The second ²S level of Ar¹⁵⁺, by projecting the repulsion

Ar¹⁵⁺ has three electrons around a clamped point nucleus of charge Z = 18. In the continuum, H = Σᵢ(pᵢ²/2 − 18/rᵢ) + Σᵢ<ⱼ 1/rᵢⱼ hartree. The sector ²S has spin 1/2, L = 0 and even parity, with multiplets at E₁ ≤ E₂ ≤ …. Enclose E₂.

Bounds and ranges are rounded outwards (lower ends down, upper ends up), with the blocks' levels rounded down. The shares kept and each step's gap come from the printed numbers.

Without repulsion the orbitals lie at −162/n², and ²S begins with 1s²2s at −364.5; 1s²3s at −342; 1s²4s at −334.125. So E₂ ≥ −342. As Z → ∞ the second level becomes 1s²3s. The hydrogenic Slater integrals of 1s²3s, in units of Z, are F⁰ = 5/8 for 1s²; F⁰ = 815/8192, G⁰ = 189/32768 for 1s3s.

For a projector P on pair functions, Cauchy–Schwarz gives 1/r₁₂ ≥ P(P r₁₂ P)⁻¹P (Bazley). With a single function this replaces ⟨1/r₁₂⟩ by 1/⟨r₁₂⟩. At Z = 18 the three pairs of 1s²3s ²S are:
pair | number | ⟨1/r₁₂⟩ | ⟨r₁₂⟩ | share kept
1s² ¹S | 1 | F⁰ = 11.25 | 0.1215 | 73%
1s3s ³S | 3/2 | F⁰ − G⁰ = 1.687 | 0.7562 | 78%
1s3s ¹S | 1/2 | F⁰ + G⁰ = 1.895 | 0.7551 | 70%
Summed over pairs, that keeps 10.9 of a repulsion of 14.7.

Let P cover all pairs from 1s–3s, so that an electron outside this set feels no repulsion. Lower all omitted orbitals of each l to the first of them, written for instance ≥4s (Fox). This comparison Hamiltonian splits into blocks. The inner block, with all three in the set, has eight states, starting at −349.933 and −330.669. The others have infinitely degenerate levels. Here are the lowest few, one for each symmetry of the core, which is named by its largest component:
1s² ¹S + ≥4s: −315.457 − 162/16 ≥ −325.582
1s + ≥2p, ≥2p: −162.000 − 162/4 − 162/4 ≥ −243.000
No such block undercuts −330.669, so E₂ ≥ −330.669.

Next we add hydrogenic shells or compact orbitals r^(l+j) exp(−36r), j = 0, 1, …, whose one-electron levels are also replaced by lower bounds. Compact (1,1) means one s and one p in all. At each step E₂ lies above the lesser of the two block columns, and below full CI in the same orbitals, all verified in interval arithmetic. Gaps are relative to 14.436, the best CI energy's rise above −342, and times leave out the integrals and the other moves.
step | added | states | inner block's second level | lowest other block | CI | gap | seconds | other moves tried, and their gaps
1 | 1s–3s | 8 | −330.669 | ¹S + ≥4s at −325.582 | −327.185 | 24% | 0.03 | –
2 | compact (1,1) | 24 | −328.773 | ¹S + ≥4s at −323.771 | −327.245 | 11% | 0.01 | 4s: 22%
3 | compact (2,2,1) | 69 | −328.313 | ¹S + ≥4s at −323.409 | −327.313 | 6.9% | 0.02 | 4s: 8.5%
4 | 4s | 104 | −328.185 | ¹S + ≥5s at −319.763 | −327.469 | 5.0% | 0.02 | compact (3,3,2,1): 5.2%; 2p: 6.9%
5 | compact (3,3,2,1) | 244 | −327.997 | ¹S + ≥5s at −319.653 | −327.498 | 3.5% | 0.06 | 5s: 4.5%; 2p: 4.9%
6 | compact (5,4,3,2) | 617 | −327.859 | ¹S + ≥5s at −319.596 | −327.533 | 2.3% | 0.07 | 5s: 3.1%; 2p: 3.4%
7 | compact (7,6,5,4,3) | 2246 | −327.760 | ¹S + ≥5s at −319.532 | −327.554 | 1.4% | 0.2 | 5s: 2.0%; 2p: 2.3%
8 | 5s | 2464 | −327.751 | ¹S + ≥6s at −317.552 | −327.564 | 1.3% | 0.2 | 2p: 1.4%
9 | 2p | 2749 | −327.745 | ¹S + ≥6s at −317.552 | −327.564 | 1.3% | 0.2 | 6s: 1.3%
Thus −327.745 ≤ E₂ ≤ −327.564, from step 9.

These diagnostics are uncertified, and use unrounded values. The last CI state's repulsion of 14.1 comes mainly from the pair symmetries below. The fourth column is the share that the projection misses in each step's own CI state. The last is how far the second inner level, whichever state that then is, falls if this symmetry's repulsion is dropped.
symmetry | pairs | repulsion | missed at steps 1–9 | fall
¹S | 1.50 | 11.8 | 24%, 6.8%, 3.6%, 3.4%, 2.4%, 1.9%, 1.3%, 1.3%, 1.3% | 11.8
³S | 1.50 | 2.34 | 20%, 12%, 6.7%, 3.6%, 1.8%, 0.80%, 0.50%, 0.45%, 0.24% | 2.38
In all 0.15 is missed, 96% of it in ¹S pairs, against a last gap of 0.181. Traces aside, the CI state (in brackets, the inner block's) has 3.000 (3.000) s electrons, and in unscreened orbitals it includes 97.0% (96.8%) 1s²3s, 2.0% (1.8%) 1s²4s and 0.51% (0.49%) 1s²2s.

The ²S continuum starts at the lowest ¹S level of Ar¹⁶⁺, which a separate calculation puts in [−312.91, −312.90]. So E₂ is bound by 14.65 to 14.85 hartree (398.6 to 404.1 eV). Step 9's other eigenvalues put E₁ in [−346.659, −346.496]. With the inner block's next level in place of its second, the lower bound on E₃ first clears −327.564 at step 1, with −325.582, and reaches −321.282 at step 9, which proves E₃ − E₂ ≥ 6.282.

Beyond first order, Δ = E₂ + (19/18)Z² − 0.81821Z lies in [−0.473, −0.291]. Projection and CI at other charges give:
Si¹¹⁺, Z = 14 (1s–6s + 25 compact): E₂ in [−195.869, −195.730], Δ in [−0.436, −0.296]
Fe²³⁺, Z = 26 (1s–5s, 2p + 25 compact): E₂ in [−692.831, −692.573], Δ in [−0.549, −0.290]